The mixture A₁₀B in a three-dimensional trap, with Gaussian forces

Ten bosons A of mass 1 and one particle B of mass 2 move in ℝ³, each with p²/2m + ½mx² (ħ = ω = 1). A pair at distance r has V = 0.5 exp(−r²/2.25) for AA and V = −exp(−r²/2.25) for AB. E is the ground-state energy.

Bounds, including those on the pairs' levels, are rounded outwards (lower ones down, upper ones up). The gap and percentages come from the printed numbers.

The total mass is 10 + 2 = 12. Post's identity makes H − 3/2 a sum of pair terms ½wp² + ½kr² + V, with k = mm′/12 and w = (m + m′)²/(12mm′). Bazley's projection certifies their levels.
pair | number | k | w | √(wk) | first order | level ≥
AA | 45 | 1/12 | 1/3 | 0.16667 | 0.2500 + 0.1926 | 0.4005
AB | 10 | 1/6 | 3/8 | 0.2500 | 0.3750 − 0.4648 | −0.1845
So E ≥ 1.5 + 45 × 0.4005 − 10 × 0.1845 = 17.6775.

The internal kinetic energy of A₁₀ can be reshared, since any normalized mix of pᵢ − P/N, pⱼ − P′/N′ and two species' relative momentum is conjugate to r, with P and P′ their total momenta. A share s from N bosons of total mass M gives like pairs w = 4s/M, and n unlike pairs √w = Σ√(s(N − 1)²/Mn) + √((M + M′)²/12MM′n). A gives 0.42 (was 5/6) to AA and 0.58 (was 1/6) to AB (0.21 s to optimize).
pair | w, rounded down | √(wk) | first order | level ≥
AA | 0.42 × 2/5 ≥ 0.16800 | 0.1183 | 0.1775 + 0.2400 | 0.3538
AB | [√(0.58 × 81/100) + √(3/50)]² ≥ 0.86558 | 0.3798 | 0.5697 − 0.3502 | 0.1493
Now E ≥ 1.5 + 45 × 0.3538 + 10 × 0.1493 = 18.9140.

From above take exp(−½Σar²), with a = 0.051 for AA and 0.26 for AB. A pair has ⟨r²⟩ = (3/2)R and ⟨exp(−r²/2.25)⟩ = (1 + R/2.25)^(−3/2), where R is its resistance in a network of conductances a. Modes within A have stiffness 10 × 0.051 + 1 × 0.26 = 0.77. Energies are rounded up.
pair | R | (3/4)a(1/m + 1/m′) | (3/4)kR | ⟨V⟩ | all such pairs
AA | 2/0.77 ≈ 2.5974 | 0.07650 | 0.16234 | 0.15812 | 17.86320
AB | (9/10)/0.77 + 1/2.600 ≈ 1.55345 | 0.29250 | 0.19419 | −0.45499 | 0.31700
With the centre of mass, E ≤ 19.6802.

So 18.9140 ≤ E ≤ 19.6802. The gap 0.7662 is 6.5% of the trial state's Σ|⟨V⟩| = 11.7, and resharing closed 62% of Post's. Gaussians of the unrounded widths overshoot the reshared levels by totals of 0.6826 for AA and 0.0780 for AB, leaving 0.0056 for the trial state's extra kinetic energy and rounding. Repulsion wins, as E is above the free 16.5.

Changing only AB gives:
V for AB | A's share to AB | Post | reshared | upper
exp(−r²/2.25) | 0.14 | 26.721 | 26.728 | 27.484
−0.5 exp(−r²/2.25) | 0.46 | 20.684 | 21.257 | 21.884
−2 exp(−r²/2.25) | 0.74 | 10.885 | 13.750 | 14.882